Single positivity conditions for spinless fermions on two triangles that share a side

The c are fermion operators, and n = c†c. There are N particles. Enclose the lowest eigenvalue E₀ of
  (a) H = 2n₁n₂ + 2n₁n₃ + 2n₂n₃ + 2n₂n₄ + 2n₃n₄ − (c†₁c₂ + c†₁c₃ + c†₂c₃ + c†₂c₄ + c†₃c₄ + h.c.); N = 2
  (b) H = 4n₁n₂ + 4n₁n₃ + 2n₂n₃ + 4n₂n₄ + 4n₃n₄ − (c†₁c₂ + c†₁c₃ + c†₂c₃ + c†₂c₄ + c†₃c₄ + h.c.); N = 2

Bounds are rounded outwards (lower ones down, upper ones up). Percentages come from the rounded numbers as printed.

(a) H is unchanged by complex conjugation and the site permutations (1 4) and (2 3). Average the ground state over the group that these generate, and write ≃ between operators that then have equal means. Then H ≃ −8c†₁c₂ − 2c†₂c₃ + 8n₁n₂ + 2n₂n₃. The aim is to write this as a constant plus positive multiples of operators P with ⟨P⟩ ≥ 0. Below, |A|² is A†A. The standard conditions D, Q and G are A†A for A made of cc, c†c† and c†c, while T1 and T2 are A†A + AA† for ccc and c†cc.

With inequalities on single sites and bonds, the operators are
  P₁ = n₁n₂ (D)
  P₂ = (1 − n₁)(1 − n₂) = 1 − n₁ − n₂ + n₁n₂ (Q)
  P₃ = |n₁(1 − n₂) − c†₁c₂|² = n₁ + n₂ − 2n₁n₂ − (c†₁c₂ + h.c.) ≃ n₁ + n₂ − 2c†₁c₂ − 2n₁n₂
  P₄ = n₂n₃ (D)
  P₅ = (1 − n₂)(1 − n₃) = 1 − n₂ − n₃ + n₂n₃ ≃ 1 − 2n₂ + n₂n₃ (Q)
  P₆ = |n₂(1 − n₃) − c†₂c₃|² = n₂ + n₃ − 2n₂n₃ − (c†₂c₃ + h.c.) ≃ 2n₂ − 2c†₂c₃ − 2n₂n₃
Then H ≃ 12P₁ + 4P₂ + 4P₃ + 3P₄ + P₅ + P₆ − 5, so E₀ ≥ −5.

Allowing triangles too, the new operators are
  P₇ = Σn − 2 ≃ −2 + 2n₁ + 2n₂ (mean 0)
  P₈ = |c₁ − c₂ − c₃|² = n₁ + n₂ + n₃ − (c†₁c₂ + c†₁c₃ − c†₂c₃ + h.c.) ≃ n₁ + 2n₂ − 4c†₁c₂ + 2c†₂c₃
  P₉ = |2c†₁ + c†₂ + c†₃|² = 6 − 4n₁ − n₂ − n₃ − (2c†₁c₂ + 2c†₁c₃ + c†₂c₃ + h.c.) ≃ 6 − 4n₁ − 2n₂ − 8c†₁c₂ − 2c†₂c₃
  P₁₀ = n₁n₂n₃ + (1 − n₁)(1 − n₂)(1 − n₃) = 1 − n₁ − n₂ − n₃ + n₁n₂ + n₁n₃ + n₂n₃ ≃ 1 − n₁ − 2n₂ + 2n₁n₂ + n₂n₃ (T1)
Then 3H ≃ 3P₆ + 9P₇ + 2P₈ + 2P₉ + 12P₁₀ − 6, so E₀ ≥ −2.

Allowing sums of pairs on triangles too, the new operators are
  P₁₁ = |c₂c₁ + 2c₃c₁ − c₃c₂|² = n₁n₂ + 4n₁n₃ + n₂n₃ + (2n₁c†₂c₃ + n₂c†₁c₃ − 2n₃c†₁c₂ + h.c.) ≃ 5n₁n₂ + n₂n₃ + 4n₁c†₂c₃ − 2n₂c†₁c₃ (D)
  P₁₂ = |c†₁c†₂ − 2c†₁c†₃ − c†₂c†₃|² = 6 − 5n₁ − 2n₂ − 5n₃ + n₁n₂ + 4n₁n₃ + n₂n₃ − (2c†₁c₂ + c†₁c₃ − 2c†₂c₃ + 2n₁c†₂c₃ − n₂c†₁c₃ − 2n₃c†₁c₂ + h.c.) ≃ 6 − 5n₁ − 7n₂ − 6c†₁c₂ + 4c†₂c₃ + 5n₁n₂ + n₂n₃ − 4n₁c†₂c₃ + 6n₂c†₁c₃ (Q)
  P₁₃ = |c₂c₁ − 2c₃c₁ + 2c₃c₂|² = n₁n₂ + 4n₁n₃ + 4n₂n₃ − (2n₁c†₂c₃ + 2n₂c†₁c₃ + 4n₃c†₁c₂ + h.c.) ≃ 5n₁n₂ + 4n₂n₃ − 4n₁c†₂c₃ − 12n₂c†₁c₃ (D)
  P₁₄ = |2c†₁c†₂ − 2c†₁c†₃ − c†₂c†₃|² = 9 − 8n₁ − 5n₂ − 5n₃ + 4n₁n₂ + 4n₁n₃ + n₂n₃ − (2c†₁c₂ + 2c†₁c₃ − 4c†₂c₃ + 4n₁c†₂c₃ − 2n₂c†₁c₃ − 2n₃c†₁c₂ + h.c.) ≃ 9 − 8n₁ − 10n₂ − 8c†₁c₂ + 8c†₂c₃ + 8n₁n₂ + n₂n₃ − 8n₁c†₂c₃ + 8n₂c†₁c₃ (Q)
Then 67H ≃ 43P₆ + 235P₇ + 56P₉ + 170P₁₀ + 20P₁₁ + 12P₁₂ + 4P₁₃ + 2P₁₄ − 126, so E₀ ≥ −126/67 ≥ −1.8806.

For an upper bound, take the state (unnormalized; a ket lists its sites' occupations, and its own creation operators stand in the order of those sites):
  2|1100⟩ + 2|1010⟩ + 5|1001⟩ + 2|0101⟩ + 2|0011⟩ on sites 1, 2, 3 and 4, with ⟨c†₁c₂⟩ = ⟨c†₁c₃⟩ = ⟨c†₂c₄⟩ = ⟨c†₃c₄⟩ = 10/41, ⟨c†₂c₃⟩ = 8/41, ⟨n₁n₂⟩ = ⟨n₁n₃⟩ = ⟨n₂n₄⟩ = ⟨n₃n₄⟩ = 4/41, ⟨n₂n₃⟩ = 0
This gives −8·(10/41) − 2·(8/41) = −96/41 from the hopping and 8·(4/41) = 32/41 from the interaction. So ⟨H⟩ = −64/41 ≤ −1.5609.

Hence −1.8806 ≤ E₀ ≤ −1.5609, a gap of 14% of the energy that the trial state gains by hopping (2.341). Numerically (uncertified) E₀ ≈ −1.5616, so the lower bound has over 99% of the slack.

(b) Average as before. Then H ≃ −8c†₁c₂ − 2c†₂c₃ + 16n₁n₂ + 2n₂n₃.

With inequalities on single sites and bonds, the operators are
  P₁ = n₁n₂ (D)
  P₂ = (1 − n₁)(1 − n₂) = 1 − n₁ − n₂ + n₁n₂ (Q)
  P₃ = |n₁(1 − n₂) − c†₁c₂|² = n₁ + n₂ − 2n₁n₂ − (c†₁c₂ + h.c.) ≃ n₁ + n₂ − 2c†₁c₂ − 2n₁n₂
  P₄ = n₂n₃ (D)
  P₅ = (1 − n₂)(1 − n₃) = 1 − n₂ − n₃ + n₂n₃ ≃ 1 − 2n₂ + n₂n₃ (Q)
  P₆ = |n₂(1 − n₃) − c†₂c₃|² = n₂ + n₃ − 2n₂n₃ − (c†₂c₃ + h.c.) ≃ 2n₂ − 2c†₂c₃ − 2n₂n₃
Then H ≃ 20P₁ + 4P₂ + 4P₃ + 3P₄ + P₅ + P₆ − 5, so E₀ ≥ −5.

Allowing triangles too, the new operators are
  P₇ = Σn − 2 ≃ −2 + 2n₁ + 2n₂ (mean 0)
  P₈ = |c₁ − c₂ − c₃|² = n₁ + n₂ + n₃ − (c†₁c₂ + c†₁c₃ − c†₂c₃ + h.c.) ≃ n₁ + 2n₂ − 4c†₁c₂ + 2c†₂c₃
  P₉ = n₁n₂n₃ + (1 − n₁)(1 − n₂)(1 − n₃) = 1 − n₁ − n₂ − n₃ + n₁n₂ + n₁n₃ + n₂n₃ ≃ 1 − n₁ − 2n₂ + 2n₁n₂ + n₂n₃ (T1)
Then H ≃ 3P₆ + 3P₇ + 2P₈ + 8P₉ − 2, so E₀ ≥ −2.

Allowing sums of pairs on triangles too, the new operators are
  P₁₀ = |2c†₁ + c†₂ + c†₃|² = 6 − 4n₁ − n₂ − n₃ − (2c†₁c₂ + 2c†₁c₃ + c†₂c₃ + h.c.) ≃ 6 − 4n₁ − 2n₂ − 8c†₁c₂ − 2c†₂c₃
  P₁₁ = |c₂c₁ + 2c₃c₁ − c₃c₂|² = n₁n₂ + 4n₁n₃ + n₂n₃ + (2n₁c†₂c₃ + n₂c†₁c₃ − 2n₃c†₁c₂ + h.c.) ≃ 5n₁n₂ + n₂n₃ + 4n₁c†₂c₃ − 2n₂c†₁c₃ (D)
  P₁₂ = |c†₁c†₂ − 2c†₁c†₃ − c†₂c†₃|² = 6 − 5n₁ − 2n₂ − 5n₃ + n₁n₂ + 4n₁n₃ + n₂n₃ − (2c†₁c₂ + c†₁c₃ − 2c†₂c₃ + 2n₁c†₂c₃ − n₂c†₁c₃ − 2n₃c†₁c₂ + h.c.) ≃ 6 − 5n₁ − 7n₂ − 6c†₁c₂ + 4c†₂c₃ + 5n₁n₂ + n₂n₃ − 4n₁c†₂c₃ + 6n₂c†₁c₃ (Q)
  P₁₃ = |c₂c₁ − 2c₃c₁ + 2c₃c₂|² = n₁n₂ + 4n₁n₃ + 4n₂n₃ − (2n₁c†₂c₃ + 2n₂c†₁c₃ + 4n₃c†₁c₂ + h.c.) ≃ 5n₁n₂ + 4n₂n₃ − 4n₁c†₂c₃ − 12n₂c†₁c₃ (D)
  P₁₄ = |2c†₁c†₂ − 2c†₁c†₃ − c†₂c†₃|² = 9 − 8n₁ − 5n₂ − 5n₃ + 4n₁n₂ + 4n₁n₃ + n₂n₃ − (2c†₁c₂ + 2c†₁c₃ − 4c†₂c₃ + 4n₁c†₂c₃ − 2n₂c†₁c₃ − 2n₃c†₁c₂ + h.c.) ≃ 9 − 8n₁ − 10n₂ − 8c†₁c₂ + 8c†₂c₃ + 8n₁n₂ + n₂n₃ − 8n₁c†₂c₃ + 8n₂c†₁c₃ (Q)
Then 67H ≃ 129P₆ + 303P₇ + 242P₉ + 34P₁₀ + 60P₁₁ + 36P₁₂ + 12P₁₃ + 6P₁₄ − 110, so E₀ ≥ −110/67 ≥ −1.6418.

For an upper bound, take the state:
  |1100⟩ + |1010⟩ + 4|1001⟩ + |0101⟩ + |0011⟩ on sites 1, 2, 3 and 4, with ⟨c†₁c₂⟩ = ⟨c†₁c₃⟩ = ⟨c†₂c₄⟩ = ⟨c†₃c₄⟩ = 1/5, ⟨c†₂c₃⟩ = 1/10, ⟨n₁n₂⟩ = ⟨n₁n₃⟩ = ⟨n₂n₄⟩ = ⟨n₃n₄⟩ = 1/20, ⟨n₂n₃⟩ = 0
This gives −8·(1/5) − 2·(1/10) = −9/5 from the hopping and 16·(1/20) = 4/5 from the interaction. So ⟨H⟩ = −1.

Hence −1.6418 ≤ E₀ ≤ −1, a gap of 36% of the energy that the trial state gains by hopping (1.8). Numerically E₀ ≈ −1.0000, so the lower bound has all of the slack.